Ground-state bootstrap of a pair of double wells

On the whole of ℝ², with ħ = 1, H = ½(p_x² + p_y²) + V and
  V = −0.5(x² + y²) + 0.25(x⁴ + y⁴) + 0.1(x − y)⁴.
Bound the ground energy E₀ on both sides.

Bounds, including derived ones, are rounded outwards (lower ones down, upper ones up). Widths, growth factors and percentages come from the printed numbers, and keep two significant digits.

Expanded, V = 0.35x⁴ − 0.4x³y + 0.6x²y² − 0.4xy³ + 0.35y⁴ − 0.5x² − 0.5y². The ground state is invariant under (x, y) → (−x, −y) and (x, y) → (y, x). The partial derivatives of V are
  V_x = 1.4x³ − 1.2x²y + 1.2xy² − 0.4y³ − x
  V_y = −0.4x³ + 1.2x²y − 1.2xy² + 1.4y³ − y
Stationarity, ⟨[H, O]⟩ = 0, gives
  O = xp_x: ⟨p_x²⟩ = 1.4⟨x⁴⟩ − 1.2⟨x³y⟩ + 1.2⟨x²y²⟩ − 0.4⟨xy³⟩ − ⟨x²⟩
So E₀ = ⟨ε⟩, with ε = 1.05x⁴ − 1.2x³y + 1.8x²y² − 1.2xy³ + 1.05y⁴ − x² − y².

Every state has ⟨O†O⟩ ≥ 0, and the ground state also has ⟨O†[H, O]⟩ ≥ 0, as O cannot lower its energy. For O = ∂_x + W, with a polynomial W, these are ⟨P⟩ ≥ 0 and ⟨N⟩ ≥ 0, where
  P = xV_x + W² − W_x, N = ½V_xx − 2WV_x + 0.5|∇W|², and likewise in the other variables.

From below:
  O = ∂_x + 0.8x − 0.4y: P₁ = 1.4x⁴ − 1.2x³y + 1.2x²y² − 0.4xy³ − 0.36x² − 0.64xy + 0.16y² − 0.8
  O = ∂_y − 0.4x + 0.8y: P₂ = −0.4x³y + 1.2x²y² − 1.2xy³ + 1.4y⁴ + 0.16x² − 0.64xy − 0.36y² − 0.8
  ε − 0.5P₁ − 0.5P₂ = 0.35x⁴ − 0.4x³y + 0.6x²y² − 0.4xy³ + 0.35y⁴ − 0.9x² + 0.64xy − 0.9y² + 0.8
This equals 0.08 + vᵀGv, where the positive pivots of G's Gaussian elimination show that it is a sum of squares:
  v = (y², xy, x², 1), G = [0.35, −0.2, 0.22, −0.45; −0.2, 0.16, −0.2, 0.32; 0.22, −0.2, 0.35, −0.45; −0.45, 0.32, −0.45, 0.72], pivots ≈ 0.35, 0.046, 0.091, 0.0086
Hence E₀ ≥ 0.08.

From above:
  O = ∂_x + 1.8x − 0.2y: N₃ = −5.04x⁴ + 4.88x³y − 4.8x²y² + 1.92xy³ − 0.16y⁴ + 5.7x² − 1.6xy + 0.6y² + 1.14
  O = ∂_y − 0.2x + 1.8y: N₄ = −0.16x⁴ + 1.92x³y − 4.8x²y² + 4.88xy³ − 5.04y⁴ + 0.6x² − 1.6xy + 5.7y² + 1.14
  −ε − 0.24N₃ − 0.24N₄ = 0.198x⁴ − 0.432x³y + 0.504x²y² − 0.432xy³ + 0.198y⁴ − 0.512x² + 0.768xy − 0.512y² − 0.5472
This equals −1.02 + vᵀGv:
  v = (y², xy, x², 1), G = [0.198, −0.216, 0.089, −0.256; −0.216, 0.326, −0.216, 0.384; 0.089, −0.216, 0.198, −0.256; −0.256, 0.384, −0.256, 0.4728], pivots ≈ 0.20, 0.090, 0.0015, 0.014
Hence E₀ ≤ 1.02.

Give weight 1 to x and y and weight 2 to each momentum. Both conditions, for all O up to a total weight, and stationarity, for products of two such O, form a semidefinite program in the moments. Its least and greatest ⟨H⟩ bound E₀, and its duals are checked exactly. The width between the bounds is relative to the zero-point energy, E₀ − min V ≈ 1.03.

constraints | free moments | lower | upper | width | seconds
⟨V⟩ with position moments only | 5 | −0.5001 | none | — | 0.02
weight 2, without ⟨O†[H, O]⟩ ≥ 0 | 5 | 0.115 | none | — | 0.02
weight 2 (8 operators) | 5 | 0.115 | 0.942 | 0.80 | 0.03
weight 3 (16 operators) | 10 | 0.5169 | 0.625 | 0.10 | 0.05
weight 4 (30 operators) | 16 | 0.524946 | 0.5285 | 0.0035 | 0.1
weight 5 (50 operators) | 25 | 0.52501775 | 0.525031 | 1.3×10⁻⁵ | 0.2
weight 6 (80 operators) | 35 | 0.52501806 | 0.52501819 | 1.3×10⁻⁷ | 0.6

Trial states give E₀ ≤ 0.622 (Hartree product) and E₀ ≤ 0.52501808 (44 oscillator states a variable). The bootstrap's upper bound passes the first at weight 4.

With constraints left out at weight 4, each bound's distance from the opposite end of the best interval, [0.52501806, 0.52501808], grows by the factor in brackets:

restriction | lower | upper
momenta appear in no product | 0.509 (×220) | 0.917 (×110)
no product of two momenta | 0.52448 (×7.5) | 0.5295 (×1.3)
no O above weight 2 mixes variables | 0.505 (×280) | 0.578 (×15)
⟨O†O⟩ only without momenta | 0.247 (×3900) | 0.659 (×38)
⟨O†O⟩ only to weight 3 | 0.5184 (×92) | 0.571 (×13)

The same constraints bound other means. The further columns are uncertified.

mean of | certified at weight 4 | a loose optimum at weight 2, without ⟨O†[H, O]⟩ ≥ 0 | Hartree product state
x² | [0.5679, 0.5742] | 0.90 | 0.46
xy | [0.2100, 0.2180] | 0.47 | 0 within 10⁻⁴
x⁴ | [0.826, 0.838] | 0.90 | 0.55
p_x² | [0.5401, 0.5432] | 0.38 | 0.57

The covariance of x and y is in [0.2100, 0.2180], so they are correlated. The variance of x is at least 0.567, so the dipole sum rule makes its polarizability at least 4 × 0.567² ≥ 1.285. A Gaussian with variances 0.43 and 0.43 gives E₀ ≤ 0.651, above the best upper bound by 12% of the zero-point energy.